Ground-state phase diagram of the hard-core lattice gas on the rectangular lattice

The infinite rectangular lattice consists of the integer points (x, y), with metric R² = x² + 2y². Each site has an occupation n = 0 or 1, and H = Σ V nᵢnⱼ − Σ μ nᵢ, counting each pair once, with couplings labelled by symmetry class. No two particles may form a pair of class 1, 2, 3, 4, 5 or 6.

class | R² | example | pairs per site
1 | 1 | (0,0) to (1,0) | 1
2 | 2 | (0,0) to (0,1) | 1
3 | 3 | (0,0) to (1,1) | 2
4 | 4 | (0,0) to (2,0) | 1
5 | 6 | (0,0) to (2,1) | 2
6 | 8 | (0,0) to (0,2) | 1
7′ | 9 | (0,0) to (3,0) | 1
8 | 11 | (0,0) to (3,1) | 2

Bound the ground-state energy per site, E₀, for all real V₇′, V₈ and μ.

With spatial averages θ = ⟨n⟩ and P = ⟨nᵢnⱼ⟩, the energy per site is E = −μθ + V₇′P₇′ + 2V₈P₈. An inequality that holds in every state of a small cluster can be averaged over all the cluster's symmetry images. That makes it a linear constraint on these moments in any configuration, periodic or not. Below, a, b, c, … are the values on a cluster's sites, in order, and brackets give the classes of their pairs.

On the 4-site cluster a (0,−1), b (0,0), c (3,0), d (0,1) [ab, ad, bd excluded; bc in class 7′; ac, cd in 8], the integer N = a+b−c+d has ⟨N⟩ = 2θ and ⟨N²⟩ = 4θ − 2P₇′ − 4P₈, so N(N−1) ≥ 0 gives L₁ = θ − P₇′ − 2P₈ ≥ 0.
On the 8-site cluster a (−1,0), b (0,0), c (1,0), d (2,0), e (−1,1), f (0,1), g (1,1), k (2,1) [ab, ac, ae, af, ag, bc, bd, be, bf, bg, bk, cd, ce, cf, cg, ck, df, dg, dk, ef, eg, fg, fk, gk excluded; ad, ek in 7′; ak, de in 8], N = a+b+c+d+e+f+g+k has ⟨N⟩ = 8θ and ⟨N²⟩ = 8θ + 4P₇′ + 4P₈, so (N−1)(N−2) ≥ 0 gives L₂ = 1 − 8θ + 2P₇′ + 2P₈ ≥ 0.

These, with the obvious P₇′ ≥ 0 and P₈ ≥ 0, enclose a polytope with 4 vertices. As E is linear, its least value at a vertex bounds E₀ from below.

vertex | k with Lₖ = 0 | θ | P₇′ | P₈ | E
I | 1 | 0 | 0 | 0 | 0
II | 1, 2 | 1/6 | 1/6 | 0 | (V₇′ − μ)/6
III | 1, 2 | 1/7 | 0 | 1/14 | (V₈ − μ)/7
IV | 2 | 1/8 | 0 | 0 | −μ/8

Periodic structures realize these:
I: the empty lattice.
II: particles only where 2x − y ≡ 0 mod 6 (6-site cell).
III: particles only where 2x − y ≡ 0 mod 7 (7-site cell).
IV: particles only at (0,0), with periods (2,2), (2,−2) (8-site cell).

As all 4 are realized, the bound is always exact. A realized vertex is a ground state wherever no adjacent vertex (in brackets) is lower:
I: V₇′ ≥ μ (II), V₈ ≥ μ (III), μ ≤ 0 (IV).
II: μ ≥ V₇′ (I), 6V₈ + μ ≥ 7V₇′ (III), μ ≥ 4V₇′ (IV).
III: μ ≥ V₈ (I), 7V₇′ ≥ 6V₈ + μ (II), μ ≥ 8V₈ (IV).
IV: μ ≥ 0 (I), 4V₇′ ≥ μ (II), 8V₈ ≥ μ (III).

The last table starts from the box in which each moment has its own range, and admits the Lₖ by cluster size. It counts the region's vertices and those that a structure realizes. The searches whose results were kept took 0.02 s, with candidate clusters and inequalities already listed.

inequalities | vertices | realized | relative volume
none | 8 | 1 | 4030
up to 4 sites | 4 | 1 | 336
up to 8 sites | 4 | 4 | 1.00